Building the Kantorovich potential of three electrons on 8 sites of a triangular lattice

A finite lattice model has three electrons, at most one per site. Along two unit vectors at 60°, the sites are A (2,0), B (1,1), C (2,1), D (1,2), E (2,2), F (3,2), G (0,3), H (1,3):

   A
  B C
   D E F
  G H

The softened Coulomb pair energy 120/√(r² + 1) is rounded to w = 85, 60, 54, 42 at squared distances r² = 1, 3, 4, 7. The mean occupations are ρ = A 0.15, B 0.4, C 0.35, D 0.95, E 0.35, F 0.1, G 0.35, H 0.35. A plan is a mixture of configurations (lists of occupied sites) with these means, and V is the least mean repulsion of any plan. No quantum state with these occupations has less.

The pair energies are
   B  C  D  E  F  G  H
A 85 85 60 54 42 42 42
B    85 85 60 42 60 54
C       85 85 60 54 60
D          85 54 85 85
E             85 60 85
F                42 60
G                   85

Given any potential u on the sites, call a configuration's repulsion minus its sum of u its net energy. If c is the lowest of the 56 net energies, averaging gives V ≥ c + Σ u_i ρ_i. Start from the Hartree potential Σ_{j≠i} w_ij ρ_j, rounded: u = A 173, B 188, C 203, D 167, E 202, F 161, G 185, H 195. The lowest is AEG, with c = 156 − 173 − 202 − 185 = −404, so V ≥ −404 + 550.65 = 146.65.

If every lowest configuration has at most k electrons in a set S, but ρ(S) > k, raising u on S by δ gains δ(ρ(S) − k), until a fuller configuration ties. Each step scans many sets for an S with a large gain. It lists the configurations that are lowest, then one that ties with them soonest and its present net energy.
1. S = D has ρ = 0.95 but gets none from AEG. ADH has 1 there, at 187 − 173 − 167 − 195 = −348, so δ = 56. Now u = (173, 188, 203, 223, 202, 161, 185, 195), c = −404, V ≥ 199.85.
2. S = BCD has ρ = 1.7 but gets at most 1 from ADH, AEG. BDF has 2 there, at 181 − 188 − 223 − 161 = −391, so δ = 13. Now u = (173, 201, 216, 236, 202, 161, 185, 195), c = −417, V ≥ 208.95.
3. S = BDEGH has ρ = 2.4 but gets 2 from ADH, BDF, CDH. BDE has 3 there, at 230 − 201 − 236 − 202 = −409, so δ = 8. Now u = (173, 209, 216, 244, 210, 161, 193, 203), c = −433, V ≥ 212.15.
4. S = DEFGH has ρ = 2.1 but gets 2 from ADH, BDE, BDF, CDH. DEG has 3 there, at 230 − 244 − 210 − 193 = −417, so δ = 16. Now u = (173, 209, 216, 260, 226, 177, 209, 219), c = −465, V ≥ 213.75.
5. S = ABCDG has ρ = 2.2 but gets 2 from ADH, BDE, BDF, CDH, DEG, DFG. CDG has 3 there, at 224 − 216 − 260 − 209 = −461, so δ = 4. Now u = (177, 213, 220, 264, 226, 177, 213, 219), c = −473, V ≥ 214.55.
6. S = BGH has ρ = 1.1 but gets 1 from ADH, BDE, BDF, CDG, CDH, DEG, DFG. BDH has 2 there, at 224 − 213 − 264 − 219 = −472, so δ = 1. Now u = (177, 214, 220, 264, 226, 177, 214, 220), c = −474, V ≥ 214.65.

The lowest configurations can now be mixed into ρ, and such a plan attains the bound:
probability | configuration | repulsion | sum of u
0.2 | BDE | 85 + 60 + 85 = 230 | 704
0.2 | CDG | 85 + 54 + 85 = 224 | 698
0.15 | ADH | 60 + 42 + 85 = 187 | 661
0.15 | CDH | 85 + 60 + 85 = 230 | 704
0.1 | BDF | 85 + 42 + 54 = 181 | 655
0.1 | DEG | 85 + 85 + 60 = 230 | 704
0.05 | BDH | 85 + 54 + 85 = 224 | 698
0.05 | BEG | 60 + 60 + 60 = 180 | 654
Hence V = 0.2·230 + 0.2·224 + 0.15·187 + 0.15·230 + 0.1·181 + 0.1·230 + 0.05·224 + 0.05·180 = 214.65, which is 60.96 below the mean field, Σ_{i<j} w_ij ρ_i ρ_j ≈ 275.61. Relative to that 60.96, the gap was 112% initially, 24% after step 1, 4.1% after step 3 and 0.16% after step 5.